Free energy of the spin-½ XY antiferromagnet on the Shastry–Sutherland lattice at T = 4

The infinite Shastry–Sutherland lattice has sites A, B, C and D in each cell (x,y). The bonds are A–B, A–B(−1,0), A–C, A–C(0,−1), A–D(−1,−1), B–C, B–D, B–D(0,−1), C–D, C–D(−1,0) and their translates, where a bare letter means cell 0. Each site has Pauli matrices X, Y, Z, and H is the sum of XᵢXⱼ + YᵢYⱼ over bonds. Bound f = −T ln tr e^(−H/T) per site.

Bounds are rounded outwards (lower ones down, upper ones up). Gaps and their scale Δ come from the printed numbers, and Δ is rounded up.

Cover the lattice with copies of a tile of N sites. The product of their Gibbs states gives Nf ≤ −T ln tr e^(−H_tile/T) + ⟨cut bonds⟩ (Gibbs–Bogoliubov). For a lower bound, put bonds related by H's symmetries in one class, and divide each coupling in the tile by the share of its class that the tiles keep. H is then the mean of that tiling's symmetric images, and as f is concave in H, Nf is at least the scaled tile's free energy.

The tile 1 = A, 2 = B, 3 = C, 4 = D has these levels, with Sᶻ = ΣZᵢ/2.
Sᶻ = 0: on ↑↑↓↓, ↑↓↑↓, ↑↓↓↑, ↓↑↑↓, ↓↑↓↑, ↓↓↑↑, [0, 2, 2, 2, 0, 0; 2, 0, 2, 2, 0, 0; 2, 2, 0, 0, 2, 2; 2, 2, 0, 0, 2, 2; 0, 0, 2, 2, 0, 2; 0, 0, 2, 2, 2, 0] gives 1 − √33, −2 (×2), 0, 2, 1 + √33
Sᶻ = ±1: on ↑↑↑↓, ↑↑↓↑, ↑↓↑↑, ↓↑↑↑, [0, 2, 2, 0; 2, 0, 2, 2; 2, 2, 0, 2; 0, 2, 2, 0] gives 1 − √17, −2, 0, 1 + √17
Sᶻ = ±2: 0
The trace is e^(1.186) + 2e^(0.781) + 4e^(1/2) + 5 + e^(−1/2) + 2e^(−1.28) + e^(−1.69) ≈ 20.583, and the cut bonds average zero, so f ≤ −3.0244. Scaling 1–2, 1–3, 2–3, 2–4, 3–4 by 2 makes the trace e^(2.37228) + 2e^(1.56155) + 4e^(1) + 5 + e^(−1) + 2e^(−2.5616) + e^(−3.372) ≈ 36.684, so f ≥ −3.6024.

These are the bounds from the most compact tiles found, with times that leave out that search.
N | bonds kept | f ≥ | f ≤ | time
4 | 5 of 10 | −3.6024 | −3.0244 | 0.01 s
8 | 12 of 20 | −3.5146 | −3.0840 | 0.03 s
12 | 20 of 30 | −3.4638 | −3.1131 | 2 s

Now order the sites by y, then x, then letter. Give each a shield, a few earlier sites, and let h be its bonds to earlier sites. By strong subadditivity, f is at least the mean over sites of ⟨h⟩ − T[S(site and shield) − S(shield)]. Each term alone is at least −T ln λmax(R), where R is e^(−h/T) traced over the site.
A has the earlier neighbours B(−1,0), C(0,−1), D(−1,−1), and R has eigenvalues 2.128 (×4), 2.399 (×2), 2.942 (×2). Its shield then grows by D(−1,0), D(0,−1).
B has the earlier neighbours A, D(0,−1), and R has eigenvalues 2.000, 2.261 (×2), 2.521. Its shield then grows by D(−1,0), C(1,−1), D(1,−1).
C has the earlier neighbours B, A, D(−1,0), and R has eigenvalues 2.128 (×4), 2.399 (×2), 2.942 (×2). Its shield then grows by D(1,−1), D(−2,0).
D has the earlier neighbours C, B, and R has eigenvalues 2.000, 2.261 (×2), 2.521. Its shield then grows by D(1,−1), D(−1,0), C(1,−1).
So −ln(2.942 × 2.521 × 2.942 × 2.521) gives f ≥ −4.01. The Markov entropy decomposition instead minimizes that mean over density matrices that agree wherever their images under H's symmetries overlap, with shields grown to k sites. Its gap to the best tiling's f ≤ −3.1131 is given relative to Δ = 0.509, the most that the best lower bound lets f lie below −T ln 2.
k | unknown averages | f ≥ | gap/Δ | time
2 | 28 | −3.3733 | 51% | 0.2 s
3 | 56 | −3.3578 | 48% | 0.2 s
4 | 218 | −3.2900 | 35% | 0.5 s
5 | 881 | −3.2810 | 33% | 3 s

These are some uncertified averages in the density matrices that attain those bounds, with a dash where none of them holds the sites.
average | k = 2 | k = 3 | k = 5
⟨XX⟩ on A, B | −0.241 | −0.234 | −0.199
⟨XX⟩ on A, D(−1,−1) | −0.084 | −0.093 | −0.119
⟨XX⟩ on B(−1,0), C(0,−1) | 0.577 | 0.577 | 0.099
⟨XX⟩ on B, D(−1,0) | −0.089 | −0.076 | 0.031
⟨XX⟩ on A, D(0,−1) | 0.524 | 0.392 | 0.074
⟨XX⟩ on D(0,−1), D(−1,0) | – | 0.071 | 0.006
⟨XX⟩ on C, D(1,−1) | – | −0.113 | 0.001
⟨XX⟩ on B, D(1,−1) | – | −0.113 | −0.037

With translations as the only lattice symmetry, k = 4 gives −3.3149. For comparison, the high-temperature series −T ln 2 − (5/2)T⁻¹ + 2T⁻² + (7/4)T⁻³ is no bound. It is set beside the bounds on f here.
T | k = 4 ≥ | tiles ≤ | series
16 | −11.240 | −11.189 | −11.238
8 | −5.830 | −5.734 | −5.823
4 | −3.290 | −3.113 | −3.245
2 | −2.249 | −1.943 | −1.918
1 | −1.972 | −1.503 | 0.557